Beyond T2 with three-electron density matrices: KCCH with C1–C2 at 1.8 Å, (8e, 8o)

The model geometry is linear, with these bond lengths in Å: K–C1 2.58; C1–C2 1.24; C2–H 1.08. From there C1–C2 is set to 1.8 Å, the pieces moving rigidly. H is the Coulomb Hamiltonian of 8 electrons in the 8 natural orbitals of a ¹A₁ CASSCF/def2-SVP solution, with 12 inner orbitals (8 a₁, 2 b₁, 2 b₂) kept full. This finite model is defined by its integrals in double precision, and its lower bounds say nothing about the continuum.

Orbitals (C2v labels; main atomic weights):
1 (a₁): σ(C2–H); H 1s 43%, C2 2s 32%
2 (a₁): σ(C1–C2); C1 2p 41%, C2 2s 29%
3 (b₁), 4 (b₂): π(C1–C2); C2 2p 51%, C1 2p 48%
5 (b₁), 6 (b₂): π*(C1–C2); C1 2p 50%, C2 2p 49%
7 (a₁): σ*(C1–C2); C1 2p 46%, C2 2s 29%
8 (a₁): σ*(C2–H); H 1s 50%, C2 2p 37%

The determinant Φ with occupations |22220000⟩ lies at −674.9854 hartree. E is H's lowest singlet eigenvalue, in millihartree (mEh) from there, and −E will be called the correlation energy. How much of the gap that the two-electron conditions leave do the four three-electron conditions close, and which of them matter?

Energy bounds are rounded outwards (lower ones down, upper ones up). The gaps and percentages that follow come from the printed numbers, except the last sentence's shares, which are rounded to add up to 100%.

⟨H⟩ is linear in the one- and two-electron density matrices (the moments), so its minimum under conditions that every state obeys is a lower bound, here certified in interval arithmetic. The minimizing moments are called the optimum. With annihilators a, occupations n = a†a and their total N, ⟨B†B⟩ ≥ 0 for any linear combination B of monomials aa (D), a†a† (Q) or a†a (G). For aaa (T1) or a†aa (T2), the three-electron terms cancel in ⟨B†B + BB†⟩ ≥ 0. The moments are spin-invariant, and obey the sum rules ⟨X(N − 8)⟩ = ⟨XS_z⟩ = 0 for X = 1 or a†a.

Full CI (492 ¹A₁ functions) gives a state Ψ with the leading weights |22220000⟩ 0.738, |22022000⟩ 0.061, |22200200⟩ 0.061, |22111100⟩ 0.052, |21121010⟩ 0.017, |21210110⟩ 0.017. Ψ proves E ≤ −221.929 and is numerically exact, so a lower bound's gap to that is its own slack. With two-electron moments alone:
conditions | E ≥ | gap | gap over −E | seconds
DQG | −246.7 | 24.771 | 11% | 0.2
DQG+T1 | −233.87 | 11.941 | 5.4% | 0.3
DQG+T1+T2 | −225.53 | 3.601 | 1.6% | 2.0

T1 and T2 each ask only that a sum of two squares be positive. With three-electron moments as further unknowns, each square can be held positive alone: ⟨B†B⟩ ≥ 0 for B of type aaa (D3) and a†a†a† (Q3), which add up to T1, and a†aa (E3) and a†a†a (F3), which add up to T2. The sum rules, now also with X = a†a†aa, tie the 56 electron triples to the 28 pairs. The unknowns grow from 352 to 4,488, and the new conditions are matrices of these sizes, by spatial symmetry.
operators | a₁ | a₂ | b₁ | b₂
D3, Q3, spin 1/2 | 52 | 32 | 42 | 42
D3, Q3, spin 3/2 | 12 | 16 | 14 | 14
E3, F3, spin 1/2 | 160 | 96 | 128 | 128
E3, F3, spin 3/2 | 64 | 48 | 56 | 56

Each line below adds some of them to DQG+T1+T2. An eigenvalue is the least value of a condition's mean square over B with coefficients of norm 1, and the last column has those below −10⁻⁵ of the conditions left out, at the optimum found. That optimum is uncertified. Its three-electron moments do not enter ⟨H⟩ and need not be unique, so one violated inequality can sometimes be mended at no cost, even where the whole condition cannot.
added | E ≥ | gap over −E | share of the DQG+T1+T2 gap closed | seconds | eigenvalues
D3 and Q3 | −225.53 | 1.6% | 0% | 57 | E3 −0.021, F3 −0.022
E3 | −223.094 | 0.52% | 68% | 57 | D3 −0.00013, Q3 −0.0012, F3 −0.0019
F3 | −223.010 | 0.49% | 70% | 53 | D3 −0.0015, Q3 −0.00014, E3 −0.0019
E3 and F3 | −222.614 | 0.31% | 81% | 62 | D3 −0.00005, Q3 −0.00010
all four | −222.610 | 0.31% | 81% | 63 | –

With D3 and Q3, the optimum violates F3, for example on orbitals 2 [σ(C1–C2)], 3 [π(C1–C2)] and 5 [π*(C1–C2)]. Take B₁ = a†₂↑a†₅↑a₃↓ and B₂ = a†₂↑a†₃↑a₅↓.
rounded mean of | Ψ | optimum
B₁†B₁ = (1−n₂↑)n₃↓(1−n₅↑) = n₃↓ − n₂↑n₃↓ − n₃↓n₅↑ + n₂↑n₃↓n₅↑ | 0.0198 | 0.0217
B₂†B₂ = (1−n₂↑)(1−n₃↑)n₅↓ | 0.0051 | 0.0018
B₁†B₂ = −(1−n₂↑)a†₃↑a†₃↓a₅↓a₅↑ | 0.0094 | 0.0075
In the last column the cross term's size exceeds the Cauchy–Schwarz limit √(0.0217×0.0018) = 0.0062. For B = B₁ − 3B₂, ⟨B†B⟩ = 0.0217 + 9×0.0018 − 6×0.0075 = −0.0071, against 0.0093 in Ψ. T2 lets this pass, because the optimum's ⟨BB†⟩ is about 6.0, which makes up for it. Imposing this 2×2 block alone gains next to nothing.

With F3, the optimum violates E3, for example on orbitals 5, 6 [π*(C1–C2)] and 8 [σ*(C2–H)]. Take B₁ = a†₅↓a₈↑a₅↑ and B₂ = a†₆↓a₈↑a₆↑.
rounded mean of | Ψ | optimum
B₁†B₁ = n₅↑(1−n₅↓)n₈↑ = n₅↑n₈↑ − n₅↑n₅↓n₈↑ | 0.000366 | 0.000309
B₂†B₂ = n₆↑(1−n₆↓)n₈↑ | 0.000366 | 0.000309
B₁†B₂ = n₈↑a†₅↑a†₆↓a₆↑a₅↓ | −0.000218 | −0.000343
In the last column the cross term's size exceeds the Cauchy–Schwarz limit √(0.000309×0.000309) = 0.000309. For B = B₁ + B₂, ⟨B†B⟩ = 0.000309 + 0.000309 − 2×0.000343 = −0.000068, against 0.000296 in Ψ. T2 lets this pass, because the optimum's ⟨BB†⟩ is about 0.024, which makes up for it. Imposing this 2×2 block alone gains next to nothing.

The optima can be compared with Ψ. In this selection, n with no arrow counts both spins, and S is an orbital's spin.
rounded mean of | Ψ | all four | DQG+T1+T2 | DQG
n₁ | 1.977 | 1.976 | 1.976 | 1.967
n₂ | 1.926 | 1.924 | 1.922 | 1.917
n₃, n₄ | 1.754 | 1.753 | 1.748 | 1.758
n₅, n₆ | 0.245 | 0.247 | 0.252 | 0.241
n₇ | 0.078 | 0.080 | 0.082 | 0.089
n₈ | 0.019 | 0.020 | 0.020 | 0.029
a†₅↑a†₅↓a₃↓a₃↑ | −0.258 | −0.258 | −0.258 | −0.256
a†₇↑a†₇↓a₂↓a₂↑ | −0.107 | −0.107 | −0.108 | −0.116
a†₈↑a†₈↓a₁↓a₁↑ | −0.069 | −0.070 | −0.070 | −0.090
S₃·S₄ | −0.040 | −0.040 | −0.045 | −0.040
S₅·S₇ | −0.015 | −0.015 | −0.016 | −0.015

So −222.610 ≤ E ≤ −221.929. The three-electron conditions divide the gap by about 3.601/0.681 = 5.3, for 32 times the run time. What is left is the sum of the certificate's squares in Ψ. In the one found, before rounding, F3 holds 49%, E3 holds 48% and the others 3%.